Ground-state bootstrap of coupled anharmonic modes

On the whole of ℝ³, with ħ = 1, H = ½(p_x² + p_y² + p_z²) + V and
  V = 0.1x⁴ + y² + y⁴ + 0.5z² + z⁴ − 2xz² − y²z² + 0.5yz.
Bound the ground energy E₀ on both sides.

Bounds, including derived ones, are rounded outwards (lower ones down, upper ones up). Widths and growth factors come from the printed numbers.

The ground state is invariant under (y, z) → (−y, −z). The partial derivatives of V are
  V_x = 0.4x³ − 2z²
  V_y = 4y³ − 2yz² + 2y + 0.5z
  V_z = −2y²z + 4z³ − 4xz + 0.5y + z
Stationarity, ⟨[H, O]⟩ = 0, gives
  O = xp_x: ⟨p_x²⟩ = 0.4⟨x⁴⟩ − 2⟨xz²⟩
  O = yp_y: ⟨p_y²⟩ = 4⟨y⁴⟩ − 2⟨y²z²⟩ + 2⟨y²⟩ + 0.5⟨yz⟩
  O = zp_z: ⟨p_z²⟩ = −2⟨y²z²⟩ + 4⟨z⁴⟩ − 4⟨xz²⟩ + 0.5⟨yz⟩ + ⟨z²⟩
  O = p_x: 0.4⟨x³⟩ − 2⟨z²⟩ = 0
  O = yp_z − zp_y: −6⟨y³z⟩ + 6⟨yz³⟩ − 4⟨xyz⟩ + 0.5⟨y²⟩ − ⟨yz⟩ − 0.5⟨z²⟩ = 0
So E₀ = ⟨ε⟩, with ε = 0.3x⁴ + 3y⁴ − 3y²z² + 3z⁴ − 5xz² + 2y² + yz + z².

Every state has ⟨O†O⟩ ≥ 0, and the ground state also has ⟨O†[H, O]⟩ ≥ 0, as O cannot lower its energy. For O = ∂_x + W, with a polynomial W, these are ⟨P⟩ ≥ 0 and ⟨N⟩ ≥ 0, where
  P = xV_x + W² − W_x, N = ½V_xx − 2WV_x + 0.5|∇W|², and likewise in the other variables.

From below:
  O = ∂_x − 1.6 + 0.76x + 0.37x² + 0.06y² + 0.02yz − 0.82z²: P₁ = 0.5369x⁴ + 0.0444x²y² + 0.0148x²yz − 0.6068x²z² + 0.0036y⁴ + 0.0024y³z − 0.098y²z² − 0.0328yz³ + 0.6724z⁴ + 0.5624x³ + 0.0912xy² + 0.0304xyz − 3.2464xz² − 0.6064x² − 0.192y² − 0.064yz + 2.624z² − 3.172x + 1.8
  O = ∂_y + 1.3y + 0.18z − 0.18xy + 0.09xz: P₂ = 0.0324x²y² − 0.0324x²yz + 0.0081x²z² + 4y⁴ − 2y²z² − 0.468xy² + 0.1692xyz + 0.0324xz² + 3.69y² + 0.968yz + 0.0324z² + 0.18x − 1.3
  O = ∂_z + 0.29y + 0.83z + 0.04xy − 0.2xz: P₃ = 0.0016x²y² − 0.016x²yz + 0.04x²z² − 2y²z² + 4z⁴ + 0.0232xy² − 0.0496xyz − 4.332xz² + 0.0841y² + 0.9814yz + 1.6889z² + 0.2x − 0.83
  ε − 0.5P₁ − 0.5P₂ − 0.5P₃ = 0.03155x⁴ − 0.0392x²y² + 0.0168x²yz + 0.27935x²z² + 0.9982y⁴ − 0.0012y³z − 0.951y²z² + 0.0164yz³ + 0.6638z⁴ − 0.2812x³ + 0.1768xy² − 0.075xyz − 1.227xz² + 0.3032x² + 0.20895y² + 0.0573yz − 1.17265z² + 1.396x + 0.165
This equals −1 + Σ vᵀGv, where the positive pivots of G's Gaussian elimination show that it is a sum of squares:
  v = (z², yz, y², x², x, 1), G = [0.6638, 0.0082, −0.494, 0.121425, −0.5323, −0.685825; 0.0082, 0.037, −0.0006, 0.0084, −0.0496, 0.03465; −0.494, −0.0006, 0.9982, −0.0196, 0.0884, 0.082525; 0.121425, 0.0084, −0.0196, 0.03155, −0.1406, −0.165; −0.5323, −0.0496, 0.0884, −0.1406, 0.6332, 0.698; −0.685825, 0.03465, 0.082525, −0.165, 0.698, 1.165], pivots ≈ 0.66, 0.037, 0.63, 3.3×10⁻⁴, 0.0019, 0.081
  v = (xz, z, y), G = [0.0365, −0.0812, 0.0121; −0.0812, 0.199, −0.006; 0.0121, −0.006, 0.0439], pivots ≈ 0.037, 0.018, 0.016
Hence E₀ ≥ −1.

From above:
  O = ∂_x + 2.2x: N₄ = −1.76x⁴ + 8.8xz² + 0.6x² + 2.42
  O = ∂_y + 2.9y + 0.1z: N₅ = −23.2y⁴ − 0.8y³z + 11.6y²z² + 0.4yz³ − 5.6y² − 3.3yz − 1.1z² + 5.21
  O = ∂_z + 0.1y + 3.2z: N₆ = 0.4y³z + 12.8y²z² − 0.8yz³ − 25.6z⁴ + 0.8xyz + 25.6xz² − 1.1y² − 3.4yz − 0.4z² − 2x + 5.625
  −ε − 0.217N₄ − 0.191N₅ − 0.123N₆ − 0.48V_x = 0.08192x⁴ + 1.4312y⁴ + 0.1036y³z − 0.79y²z² + 0.022yz³ + 0.1488z⁴ − 0.192x³ − 0.0984xyz − 0.0584xz² − 0.1302x² − 0.7951y² + 0.0485yz + 0.2193z² + 0.246x − 2.212125
This equals −2.8 + vᵀGv:
  v = (z², yz, y², x², x, 1), G = [0.1488, 0.011, −0.417, 0, −0.0292, 0.10965; 0.011, 0.044, 0.0518, 0, −0.0492, 0.02425; −0.417, 0.0518, 1.4312, 0, 0, −0.39755; 0, 0, 0, 0.08192, −0.096, −0.152; −0.0292, −0.0492, 0, −0.096, 0.1738, 0.123; 0.10965, 0.02425, −0.39755, −0.152, 0.123, 0.587875], pivots ≈ 0.15, 0.043, 0.10, 0.082, 0.0037, 0.067
Hence E₀ ≤ 2.8.

Give weight 1 to x, y and z and weight 2 to each momentum. Both conditions, for all O up to a total weight, and stationarity, for products of two such O, form a semidefinite program in the moments. Its least and greatest ⟨H⟩ bound E₀, and its duals are checked exactly. The width between the bounds is relative to the zero-point energy, E₀ − min V ≈ 3.83.

constraints | free moments | lower | upper | width | seconds
⟨V⟩ with position moments only | 18 | −2.5304 | none | — | 0.02
weight 2, without ⟨O†[H, O]⟩ ≥ 0 | 16 | −0.70 | none | — | 0.04
weight 2 (13 operators) | 24 | −0.70 | 2.53 | 0.84 | 0.05
weight 3 (32 operators) | 68 | 1.204 | 1.70 | 0.13 | 0.3
weight 4 (71 operators) | 135 | 1.3001 | 1.41 | 0.029 | 4
weight 5 (140 operators) | 274 | 1.30367 | 1.3061 | 6.3×10⁻⁴ | 53

Trial states give E₀ ≤ 1.60 (Hartree product) and E₀ ≤ 1.30379 (24 oscillator states a variable). The bootstrap's upper bound passes the first at weight 4.

With constraints left out at weight 3, each bound's distance from the opposite end of the best interval, [1.30367, 1.30379], grows by the factor in brackets:

restriction | lower | upper
no O above weight 2 mixes variables | 0.81 (×4.9) | 1.89 (×1.5)
no O above weight 2 mixes three variables | 1.204 (×1.0) | 1.70 (×1.0)
⟨O†[H, O]⟩ ≥ 0 only to weight 2, stationarity kept | −0.70 (×20) | 2.53 (×3.1)
no O of weight 3 acts on x | 1.06 (×2.4) | 2.07 (×1.9)
no O of weight 3 acts on z | −0.13 (×14) | 2.00 (×1.8)

The same constraints bound other means. The further columns are uncertified.

mean of | certified at weight 3 | a loose optimum at weight 2, without ⟨O†[H, O]⟩ ≥ 0 | Hartree product state
x | [0.94, 1.95] | 2.23 | 1.32
x² | [1.6, 4.1] | 5.36 | 2.07
y² | [0.26, 0.53] | 1.05 | 0.27
z² | [0.5, 1.8] | 2.58 | 0.71
x²z² | [1.7, 8.1] | 13.90 | 1.48
yz | [−0.57, −0.03] | −1.13 | 0 within 10⁻⁴
x⁴ | [5, 21] | 32.84 | 6.61
p_x² | [0.53, 1.01] | 1.21 | 0.77

The covariance of x² and z² is in [−6, 8], which leaves its sign open. The variance of z is at least 0.5, so the dipole sum rule makes its polarizability at least 4 × 0.5² ≥ 1.000. The harmonic approximation min V + ½Σω, with min V ≈ −2.530 and ω ≈ 1.71, 2.88, 5.26, gives 2.395, which is provably too high.